The first electron miniband of a CdZnSe/ZnSe superlattice with ten layers in 33.7 nm

At zero in-plane momentum, an electron's envelope u(z) has H = −(d/dz) p (d/dz) + V, with p = (38.1/m) meV nm² for a relative mass m. These model layers repeat without end:

layer | material | d (nm) | V (meV) | m
1 | ZnSe | 2 | 250 | 0.16
2 | Cd0.3Zn0.7Se | 6 | 0 | 0.14
3 | ZnSe | 2.5 | 250 | 0.16
4 | Cd0.3Zn0.7Se | 4 | 0 | 0.14
5 | ZnSe | 2 | 250 | 0.16
6 | Cd0.3Zn0.7Se | 5 | 0 | 0.14
7 | ZnSe | 1 | 250 | 0.16
8 | Cd0.3Zn0.7Se | 4 | 0 | 0.14
9 | ZnSe | 1.2 | 250 | 0.16
10 | Cd0.3Zn0.7Se | 6 | 0 | 0.14

Enclose miniband 1 for all Bloch vectors, in meV.

All bounds are rounded outwards (lower ones down, upper ones up). Widths, gaps and percentages come from the printed bounds.

A free (Neumann) cut lets u jump, so it can only lower the levels. A hard (Dirichlet) one forces u = 0, and can only raise them. Neither leaves any dependence on the Bloch vector. Cutting all ten interfaces leaves boxes with levels V + p(jπ/d)², from j = 0 if free and j = 1 if hard. Here p ≈ 238.13, 272, 238.13, 272, 238.13, 272, 238.13, 272, 238.13, 272 and pπ²/d² ≈ 588, 74.6, 376, 168, 588, 107, 2350, 168, 1632, 74.6. Rounded outwards, the free levels start 0, 0 and the hard ones 75, 75.

Cutting through the middles of layers 1, 3, 5, 7 and 9 leaves five wells.

between layers | lowest free levels ≥ | lowest hard levels ≤
1 and 3 | 34.623 | 43.913, 174.935
3 and 5 | 57.249 | 79.166
5 and 7 | 36.129 | 65.838
7 and 9 | 41.416 | 101.917
9 and 1 | 30.252, 123.641 | 48.116

Sorted, these put miniband 1 in [30.252, 43.913] and miniband 2 above 34.623, which doesn't separate them.

Each level is certified by a count. A layer's solution with end values u and w gives ⟨H − E⟩ = a(u² + w²) − 2buw, where q = √(|E − V|/p), a = pq cot qd and b = pq/sin qd (hyperbolic if E < V). Adding these forms gives an exact Schur complement, a cyclic matrix in which neighbouring interfaces couple by −b (the last by +b if u is antiperiodic). So the levels below E number Σ ⌊qd/π⌋, over layers with E > V, plus that matrix's negative pivots (Wittrick–Williams).

By Floquet theory the bottom of miniband 1 is the first periodic level. At E = 34.25, with p and q unrounded in the later columns:

layer | E − V | q | qd | a | b
1 | −215.75 | 0.9519 | 1.904 | 236.9562 | 69.0852
2 | 34.25 | 0.3548 | 2.129 | −60.2265 | 113.7898
3 | −215.75 | 0.9519 | 2.380 | 230.5809 | 42.3329
4 | 34.25 | 0.3548 | 1.419 | 14.7657 | 97.6674
5 | −215.75 | 0.9519 | 1.904 | 236.9562 | 69.0852
6 | 34.25 | 0.3548 | 1.774 | −19.8715 | 98.5686
7 | −215.75 | 0.9519 | 0.952 | 306.0414 | 205.6353
8 | 34.25 | 0.3548 | 1.419 | 14.7657 | 97.6674
9 | −215.75 | 0.9519 | 1.142 | 278.0564 | 161.0586
10 | 34.25 | 0.3548 | 2.129 | −60.2265 | 113.7898

From the interface before layer 1, the diagonal is 176.7297, 176.7297, 170.3544, 245.3466, 251.7219, 217.0847, 286.1699, 320.8071, 292.8221, 217.8299 and the corner entry −113.7898. These rounded entries have pivots 177, 150, 83.9, 224, 209, 194, 236, 142, 226, 0.024, of the same signs as the exact ones, so the count is 0 + 0 = 0 and the bottom is above 34.25.

The top of miniband 1 is the first antiperiodic level. At E = 34.333:

layer | E − V | q | qd | a | b
1 | −215.667 | 0.9517 | 1.903 | 236.91833 | 69.09841
2 | 34.333 | 0.3552 | 2.131 | −60.64609 | 114.11147
3 | −215.667 | 0.9517 | 2.379 | 230.54015 | 42.34448
4 | 34.333 | 0.3552 | 1.421 | 14.61365 | 97.76011
5 | −215.667 | 0.9517 | 1.903 | 236.91833 | 69.09841
6 | 34.333 | 0.3552 | 1.776 | −20.11210 | 98.73185
7 | −215.667 | 0.9517 | 0.952 | 306.01673 | 205.64663
8 | 34.333 | 0.3552 | 1.421 | 14.61365 | 97.76011
9 | −215.667 | 0.9517 | 1.142 | 278.02801 | 161.07101
10 | 34.333 | 0.3552 | 2.131 | −60.64609 | 114.11147

From the interface before layer 1, the diagonal is 176.27224, 176.27224, 169.89406, 245.15380, 251.53198, 216.80623, 285.90463, 320.63038, 292.64166, 217.38192 and the corner entry 114.11147. These rounded entries have pivots 176, 149, 82.6, 223, 209, 194, 236, 141, 225, −0.0015, of the same signs as the exact ones, so the count is 0 + 1 = 1 and the top is below 34.333.

Bisecting on the same count gives the levels for each choice of cut:

cut at | bottom ≥ | top ≤ | excess over the last row's width | time
every interface | 0 | 75 | 9.1×10⁴% | –
every barrier | 30.252 | 43.913 | 1.7×10⁴% | 0.4 s
middle of layer 1 only | 33.47 | 37.26 | 4511% | 0.1 s on average
middle of layer 2 only | 33.50 | 35.43 | 2248% | –
middle of layer 3 only | 33.921 | 34.566 | 685% | –
middle of layer 4 only | 34.2495 | 34.3349 | 3.9% | –
middle of layer 5 only | 34.159 | 34.393 | 185% | –
middle of layer 6 only | 33.62 | 34.69 | 1202% | –
middle of layer 7 only | 33.95 | 35.06 | 1250% | –
middle of layer 8 only | 33.51 | 35.84 | 2735% | –
middle of layer 9 only | 31.61 | 37.49 | 7053% | –
middle of layer 10 only | 33.38 | 38.67 | 6336% | –
no cut | 34.2508 | 34.3330 | – | 0.1 s

The free cut in layer 9 loses about 2.6 at the bottom. Adding γu² just after it and subtracting γu² just before it changes nothing in the uncut crystal, but makes the bound 33.2149 at γ = 36, 34.2499 at γ = 72 and 14.8515 at γ = 140 meV nm. These γ are chosen from the uncut crystal's edge state, as about half, once and twice its p(du/dz)/u ≈ 72.2 there.

With no cut, the bottom is also at most 34.2509 and the top at least 34.3329, so the width lies in [0.0820, 0.0822]. Miniband 2 starts in [39.5017, 39.5018], so the gap above lies in [5.1687, 5.1689].